Second-order bounds on the occupation of π₈ in fluorene

Fluorene, C₁₃H₁₀, has the SMILES c1ccc2c(c1)Cc1ccccc1-2, whose order numbers its heavy atoms. Its heavy atoms are held planar, with these (x, y, z) in Å and their images under x → −x and y → −y: C1 (0, −3.46, 0.08), C2 (0, −3.02, −1.24), C3 (0, −1.65, −1.54), C4 (0, −0.73, −0.48), C5 (0, −1.18, 0.85), C6 (0, −2.55, 1.14), C7 (0, 0, 1.80), H on C7 (0.88, 0, 2.46). The other hydrogens lie on the outer bisectors, with C–H = 1.09 Å. π means odd in x. Ĥ is the Coulomb Hamiltonian of 6 of its 14 valence π electrons (82 electrons in all are frozen) in 10 orbitals: π₅² π₆² π₇² of Hartree–Fock (RHF) in 6-31G, and the 7 virtual π combinations closest to the STO-3G space. Its rounded integrals define a finite-basis problem, not the continuum one. Energies are in Eh, with totals counted from E(RHF) = −497.954 Eh. The Fock levels are π₅ −0.333, π₆ −0.323, π₇ −0.284 (16% each on C1 and C10), π₈ 0.180 (15% each on C1 and C10), π₉ 0.225, π₁₀ 0.236 (14% each on C5 and C8), π₁₁ 0.291 (18% each on C1 and C10), π₁₂ 0.427 (12% each on C1 and C10), π₁₃ 0.499 (17% each on C13 and C4) and π₁₄ 0.691 (46% on C7). Percentages are uncertified weights of orbitals on atoms and, below, of vectors in excitations i → a of the RHF determinant (only the largest are listed).

ψ is the lowest of 2500 ¹A₁ states (in C₂v), and A is the occupation of π₈, the number of electrons in that orbital. Operators are projected on these states. Enclose ⟨A⟩ in ψ with a width quadratic in the error of the trial states φ: configuration interaction truncated by excitation rank. A sharp floor under the second level may be used. Bounds are rounded outwards. Widths are taken from the printed bounds; other table entries, intermediate steps and diagnostics use unrounded values.

As exceptions, shares of the width and ratios quoted in the text come from the printed numbers. The bound s on the sine of φ's angle to ψ is rounded up.

The one-electron matrix of A has the rounded eigenvalues 0 (×9), 1. Filling the unrounded ones from either end with 3 pairs gives A₋ = 0 ≤ A ≤ A₊ = 2. The second ¹A₁ level (47% π₆ → π₈), rounded down, is β = 0.239. A verified Cholesky factorization of Ĥ − β plus a rank-one term proves that only ψ lies below it (this step needs the whole matrix, and is not timed below). Let E and a be the means in φ, r = (Ĥ − E)φ, σ = ‖r‖ and f = (A − a)φ. By Temple and Eckart, the sine of φ's angle to ψ is at most s = σ/√(σ² + (β − E)²).

For x ⊥ φ, subtracting [Ĥ, |x⟩⟨φ| − |φ⟩⟨x|] from A leaves ⟨A⟩ unchanged since ψ is an eigenstate (the hypervirial theorem). In φ, the mean becomes a′ = a − 2⟨r, x⟩ and the spread ρ = ‖f − Kx‖, where K is Ĥ − E projected off φ. Splitting ψ along and across φ then puts ⟨A⟩ between a′ ∓ 2sρ + s²(A∓ − a′ ∓ 2σ‖x‖), and solving Kx ≈ f removes the term linear in s.

CISDTQ has E = −0.0479 and σ = 0.008329, so s = 0.008329/√(0.008329² + 0.2869²) ≈ 0.0291. It has a = 0.02729, ‖f‖ = 0.1952 and ⟨r, f⟩ = 0. On f, K has mean 0.63770 and root mean square 0.66514, so the best multiple is x = (0.63770/0.66514²) f = 1.44 f, with ρ = 0.1952×√(1 − (0.63770/0.66514)²) ≈ 0.0555. With x minimizing ρ among m vectors f, Kf, …:
m | ms | ρ | ‖x‖ | a′ | 2sρ | lower | upper
0 | – | 0.195 | 0 | 0.02729 | 0.0113 | 0.015 | 0.041
1 | 21 | 0.0555 | 0.281 | 0.02729 | 0.00322 | 0.0240 | 0.0322
2 | 39 | 0.0263 | 0.319 | 0.02742 | 0.00152 | 0.0258 | 0.0307
4 | 77 | 0.00636 | 0.337 | 0.02736 | 0.000369 | 0.0269 | 0.0294
8 | 130 | 0.000814 | 0.339 | 0.02736 | 4.72×10⁻⁵ | 0.0272 | 0.0291
16 | 200 | 1.02×10⁻⁵ | 0.339 | 0.02736 | 5.91×10⁻⁷ | 0.0273 | 0.0291

At m = 8 the bounds are 0.02736 − 4.72×10⁻⁵ − 0.000842×(0.027 + 0.0056) and 0.02736 + 4.72×10⁻⁵ + 0.000842×(1.973 + 0.0056). The two terms in ρ are then 5.0% of the width, against 87% at m = 0. The last x is 45% π₇² → π₈², 17% π₆ π₇ → π₈ π₁₀ and 15% π₅ π₇ → π₈ π₉, and its largest contributions to a′ − a are 2.3×10⁻⁵ (π₅² π₆² π₇² → π₈² π₉² π₁₀²), 6.1×10⁻⁶ (π₅² π₆² π₇ → π₈² π₉ π₁₀ π₁₂) and 4.3×10⁻⁶ (π₅ π₆² π₇² → π₈ π₉ π₁₀² π₁₁).

Diagonalization gives 0.02738, from which these errors are counted. Each row uses the first m within 15% of its best width, and the last column divides its width by 0.0274, the distance from RHF's 0 to the uncertified true 0.0274 (A₋ or A₊ marks a bound no better than that):
φ | dimension | σ | s | error of a | of the last a′ | width at m = 0 | m used | lower | upper | relative width
RHF | 1 | 0.201 | 0.644 | −0.027 | −0.027 | 0.83 | 0 | A₋ | 0.83 | 30
CISD | 132 | 0.0574 | 0.198 | −0.0038 | −0.0012 | 0.18 | 4 | 0.020 | 0.108 | 3.2
CISDT | 596 | 0.0488 | 0.169 | −0.0027 | −0.00091 | 0.15 | 4 | 0.022 | 0.086 | 2.3
CISDTQ | 1514 | 0.00833 | 0.0291 | −8.3×10⁻⁵ | −1.3×10⁻⁵ | 0.026 | 8 | 0.0272 | 0.0291 | 0.069
CISDTQ5 | 2246 | 0.00484 | 0.0169 | −3.4×10⁻⁵ | −6.1×10⁻⁶ | 0.015 | 8 | 0.02733 | 0.02796 | 0.023

For RHF the commutator gains less than 15%. From CISD to CISDTQ5, s falls 12-fold, the plain width 12-fold and the corrected one 140-fold. The largest changes of occupation from RHF are π₅ −0.043, π₆ −0.043, π₇ −0.037, π₉ +0.036 and π₁₀ +0.040 (uncertified).